Which solvable potential comes closest to a sum of two powers?

In the continuum in three dimensions, H = −∇² + V(r) (ħ = 1, mass ½), with V(r) = r^(3/2) + 15√r. With n radial nodes, bound the levels (n = 0, ℓ = 3), (n = 1, ℓ = 2), (n = 2, ℓ = 1) and (n = 0, ℓ = 6) by pointwise comparison with solvable potentials. Errors, in brackets, are relative to the kinetic energy.

Bounds are rounded outwards (lower ones down, upper ones up). Errors and the gap come from the printed numbers.

Let U be V plus the centrifugal term. If U − W ≥ c everywhere, min–max puts each level above c plus W's level, and U − W ≤ c puts it below. Each c is proved in interval arithmetic, for rounded parameters. Only some of the forms tried are listed. On each side the last is the best, leaving aside any that barely improves on a simpler one. Errors are measured from the middle of the node count's interval.

For n = 0, ℓ = 3, U = r^(3/2) + 15√r + 12/r², and a validated node count gives 28.2696 < E < 28.2697, with a kinetic energy near 6.57.
- The Coulomb form, W = s(s − 1)/r² − b/r, has the level −b²/(2n + 2s)². With s = 4 and b = 20.2: W = 12/r² − 20.2/r and U − W ≥ 33.622, tightest at r ≈ 1.6. Adding −(20.2/8)² ≈ −6.376 gives E ≥ 27.24 (16%).
- The Pöschl–Teller form, W = α²s(s − 1)/sinh²(αr) − α²b(b + 1) sech²(αr), has the level −α²(b − s − 2n)² if b > s + 2n. With α = 0.36, s = 3.7 and b = 13.4: W = 1.294704/sinh²(0.36r) − 25.007616 sech²(0.36r) and U − W ≥ 40.4229, tightest at r ≈ 1.2 and 2.0. Adding −(0.36·9.7)² ≈ −12.1941 gives E ≥ 28.228 (0.63%).
- From below, the search found no gain from moving s away from 4 in the Coulomb form.
- The oscillator form, W = s(s − 1)/r² + b²r², has the level b(4n + 2s + 1). With s = 4 and b = 1.48: W = 12/r² + 2.1904r² and U − W ≤ 15.451, tightest at r ≈ 1.7. Adding 1.48·9 ≈ 13.320 gives E ≤ 28.78 (7.8%).
- The trigonometric Rosen–Morse form, W = s(s − 1)α²/sin²(αr) − bα cot(αr), has the level −b²/(2n + 2s)² + α²(n + s)² inside a wall at π/α. With α = 0.59, s = 4.93 and b = 20.2: W = 6.74440269/sin²(0.59r) − 11.918 cot(0.59r) and U − W ≤ 24.0635, tightest at r ≈ 2.1. Adding 2.9087² − (20.2/9.86)² ≈ 4.2634 gives E ≤ 28.327 (0.87%).
- From above, the search found no gain from moving s away from 4 in the oscillator form.
The gap is 1.5%. This is how far the two best curves lie from U:
r | 0.89 | 1.2 | 1.7 | 2.2 | 2.7
probability inside r | 2% | 12% | 52% | 86% | 98%
Pöschl–Teller, below | 0.135 | 0.0004 | 0.013 | 0.016 | 0.254
trigonometric Rosen–Morse, above | 0.190 | 0.010 | 0.024 | 0.010 | 0.346

For n = 1, ℓ = 2, U = r^(3/2) + 15√r + 6/r², and a validated node count gives 30.319 < E < 30.320, with a kinetic energy near 7.19.
- Coulomb, with s = 3 and b = 20.1: W = 6/r² − 20.1/r and U − W ≥ 33.559, tightest at r ≈ 1.6. Adding −(20.1/8)² ≈ −6.313 gives E ≥ 27.24 (43%).
- Pöschl–Teller, with α = 0.35, s = 2.71 and b = 14.5: W = 0.56767725/sinh²(0.35r) − 27.531875 sech²(0.35r) and U − W ≥ 41.921, tightest at r ≈ 0.86. Adding −(0.35·9.79)² ≈ −11.741 gives E ≥ 30.18 (1.9%).
- Oscillator, with s = 3 and b = 1.35: W = 6/r² + 1.8225r² and U − W ≤ 16.754, tightest at r ≈ 2.0. Adding 1.35·11 ≈ 14.850 gives E ≤ 31.61 (18%).
- Trigonometric Rosen–Morse, with α = 0.61, s = 3.94 and b = 18.2: W = 4.31025756/sin²(0.61r) − 11.102 cot(0.61r) and U − W ≤ 24.829, tightest at r ≈ 0.84 and 2.4. Adding 3.0134² − (18.2/9.88)² ≈ 5.687 gives E ≤ 30.52 (2.8%).

For n = 2, ℓ = 1, U = r^(3/2) + 15√r + 2/r², and a validated node count gives 32.373 < E < 32.374, with a kinetic energy near 7.81.
- Coulomb, with s = 2 and b = 20.1: W = 2/r² − 20.1/r and U − W ≥ 33.559, tightest at r ≈ 1.6. Adding −(20.1/8)² ≈ −6.313 gives E ≥ 27.24 (66%).
- Pöschl–Teller, with α = 0.36, s = 1.76 and b = 14.6: W = 0.17335296/sinh²(0.36r) − 29.517696 sech²(0.36r) and U − W ≥ 42.155, tightest at r ≈ 0.58 and 2.7. Adding −(0.36·8.84)² ≈ −10.128 gives E ≥ 32.02 (4.5%).
- Oscillator, with s = 2 and b = 1.27: W = 2/r² + 1.6129r² and U − W ≤ 17.71, tightest at r ≈ 2.3. Adding 1.27·13 ≈ 16.510 gives E ≤ 34.22 (24%).
- Trigonometric Rosen–Morse, with α = 0.63, s = 2.96 and b = 15.7: W = 2.30265504/sin²(0.63r) − 9.891 cot(0.63r) and U − W ≤ 25.723, tightest at r ≈ 2.7. Adding 3.1248² − (15.7/9.92)² ≈ 7.260 gives E ≤ 32.99 (7.9%).

For n = 0, ℓ = 6, U = r^(3/2) + 15√r + 42/r², and a validated node count gives 36.2941 < E < 36.2942, with a kinetic energy near 8.84.
- Coulomb, with s = 7 and b = 41.3: W = 42/r² − 41.3/r and U − W ≥ 44.164, tightest at r ≈ 2.4. Adding −(41.3/14)² ≈ −8.703 gives E ≥ 35.46 (9.4%).
- Pöschl–Teller, with α = 0.22, s = 6.45 and b = 27.4: W = 1.701381/sinh²(0.22r) − 37.662944 sech²(0.22r) and U − W ≥ 57.5179, tightest at r ≈ 2.0. Adding −(0.22·20.95)² ≈ −21.2429 gives E ≥ 36.275 (0.22%).
- Oscillator, with s = 7 and b = 1.2: W = 42/r² + 1.44r² and U − W ≤ 18.672, tightest at r ≈ 2.5. Adding 1.2·15 ≈ 18.000 gives E ≤ 36.68 (4.4%).
- Trigonometric Rosen–Morse, with α = 0.4, s = 8.64 and b = 41.5: W = 10.561536/sin²(0.4r) − 16.6 cot(0.4r) and U − W ≤ 30.142, tightest at r ≈ 1.9 and 2.9. Adding 3.456² − (41.5/17.28)² ≈ 6.1762 gives E ≤ 36.319 (0.28%).

By these comparisons, the step from (n = 0, ℓ = 3) up to (n = 1, ℓ = 2) is between 1.85 and 2.30, which proves their order.